Temple's bound for HeH₅⁶⁺ as a centred pentagon

Nucleus 1 (charge 2) is at (0,0,0); nuclei 2–6 (charge 1) are at height z = 0, 3 from the z axis, at azimuths 0°, 72°, …, 288°. They are held fixed. An electron in ℝ³, at distances r₁, …, r₆ from them, has H = −½Δ − 2/r₁ − 1/r₂ − … − 1/r₆ in atomic units. We enclose its ground energy E from a trial function's mean ⟨H⟩ and variance σ².

Bounds are rounded outwards (lower ones down, upper ones up), and gaps come from the printed numbers. Each basis's ⟨H⟩ and Eckart's numerator are rounded up, and ρ and Eckart's denominator down.

The point group D₅h makes the sites within {2–6} equivalent. The distances, which the sums use unrounded, are
site | to 1 | to 2 | to 3 | to 4 | to 5 | to 6 | others' charge/distance, summed | ⟨H⟩ in its 1s orbital
1 | 0 | 3 | 3 | 3 | 3 | 3 | 1.67 | −3.67
2 | 3 | 0 | 3.53 | 5.71 | 5.71 | 3.53 | 1.58 | −2.08

The ground state has no node, so the group leaves it unchanged, and all trial functions below are invariant too. If ρ is at most the next level of that symmetry, then ⟨(H−E)(H−ρ)⟩ ≥ 0, so E ≥ ⟨H⟩ − σ²/(ρ − ⟨H⟩) once ⟨H⟩ < ρ. Birman–Schwinger with N Sturmian shells on each of the 6 sites and a bounded tail certifies these floors under the first three such levels:
N | lowest | second | third | time
2 | −6.73 | −4.51 | −3.58 | 10 ms
4 | −4.53 | −2.63 | −2.25 | 10 ms
6 | −3.94 | −2.35 | −1.81 | 20 ms
8 | −3.79 | −2.28 | −1.67 | 30 ms
12 | −3.71 | −2.25 | −1.61 | 80 ms
20 | −3.678 | −2.236 | −1.591 | 1.7 s
So take ρ = −2.24.

As a first trial function u, add up
3e^(−0.4r₁²) + 10e^(−2r₁²) + 7e^(−12r₁²).
With T = −½Δ and V = T − H, normalized u has ⟨T⟩ = 1.85, ⟨V⟩ = 5.49, ‖Tu‖² = 12.53, 2⟨Tu,Vu⟩ = 39.31 and ⟨V²⟩ = 43.47. So ⟨H⟩ is in [−3.65, −3.64] and σ² = ‖Hu‖² − ⟨H⟩² ≈ 12.53 − 39.31 + 43.47 − 13.28, from unrounded integrals, is at most 3.41, which gives E ≥ −3.65 − 3.41/1.4 ≥ −6.09.

Now give each site Gaussians with exponents 0.1×2.5ʲ, j = 0–31 for s, 1–10 for p, 1–6 for d and 2–4 for f, and keep their combinations of that symmetry; the interval integrals take 4.3 s. Temple uses the Ritz vector, and Lehmann's bound is Temple's maximized over the basis, which grows in j or in angular momentum, whichever gives the smaller σ². The split is the percentage of σ² within 0.06 of a site, from 0.06 to 0.6, and beyond 0.6 (uncertified).
basis | size | ⟨H⟩ | σ² ≤ | split | Temple | Lehmann | its gap/(−E)
s, j≤3 | 8 | −3.495 | 4.08 | 40/53/7 | −6.75 | −4.39 | 24%
s, j≤6 | 14 | −3.662 | 2.88 | 88/12/<1 | −5.69 | −4.15 | 13%
s, j≤10 | 22 | −3.666 | 0.573 | 99/1/<1 | −4.07 | −3.88 | 5.8%
s, j≤15 | 32 | −3.6669 | 0.0621 | 96/<1/4 | −3.711 | −3.708 | 1.1%
s, j≤20 | 42 | −3.66698 | 0.00843 | 72/1/27 | −3.6729 | −3.6727 | 0.16%
s, j≤25 | 52 | −3.66698 | 0.00301 | 21/4/75 | −3.6691 | −3.6688 | 0.050%
s, j≤31 | 64 | −3.66698 | 0.00244 | 2/5/93 | −3.6687 | −3.6684 | 0.039%
sp, j≤31 | 74 | −3.667324 | 0.00209 | 7/10/83 | −3.66879 | −3.66827 | 0.026%
spd, j≤31 | 92 | −3.6677373 | 0.000117 | 39/11/50 | −3.667820 | −3.667809 | 0.0020%
spdf, j≤31 | 98 | −3.6677390 | 0.000102 | 43/11/46 | −3.667811 | −3.667802 | 0.0017%
In the last row Temple's bound is 0.000102/1.43 ≈ 7.1×10⁻⁵ under ⟨H⟩, and beats the Sturmian floor −3.678.

Raising the top exponent from 954 to 93132 divides σ² by 9.2 and lifts Temple's bound by 0.36, while the unrounded ⟨H⟩ moves by 2×10⁻⁵. A missing cusp costs variance in proportion to (charge × ψ)² at the site. The best ψ has |ψ| = 1.6 at {1} and |ψ| = 0.011 at {2–6}, which, counting every site, predicts shares of 100% and <1%; within 0.06 of the sites, the row s, j≤10 has 100% and <1%. In the row s, j≤3, Lehmann's vector cuts Temple's error, measured from −3.6677390, 4.3-fold although only 32% of it is the wanted state; 63% is the last row's second Ritz state, at −2.23.

Leaving out some of the 98 functions moves the two unrounded bounds as follows:
left out | ⟨H⟩ rises by | Lehmann falls by
j>10 | 2.3×10⁻⁵ | 0.10
exponents up to 0.25 | 0.00095 | 0.00045
p | 5.0×10⁻⁵ | 6.7×10⁻⁵
d | 0.00039 | 0.00042
f | 1.7×10⁻⁶ | 6.5×10⁻⁶
those on {1} | 0.83 | 0.18
those on {2–6} | 0.00023 | 0.00019

The second level's floor from N = 2, −4.51, is under E itself and can't serve as ρ. With ρ = −2.63 from N = 4, Temple's last gap would be 9.8×10⁻⁵ in place of 7.1×10⁻⁵. Lehmann's method with two levels under ρ = −1.6 gives E ≥ −3.667782. Its floor for the second level of this symmetry, with the second Ritz value, puts that level in [−2.23202, −2.23174], which is [1.43571, 1.43605] above E. By Eckart's inequality, at most (⟨H⟩ − E)/(ρ − E) ≤ 4.3×10⁻⁵/1.42 ≤ 3.1×10⁻⁵ of the last Ritz vector's squared norm lies outside the true state. Altogether −3.667782 ≤ E ≤ −3.667739.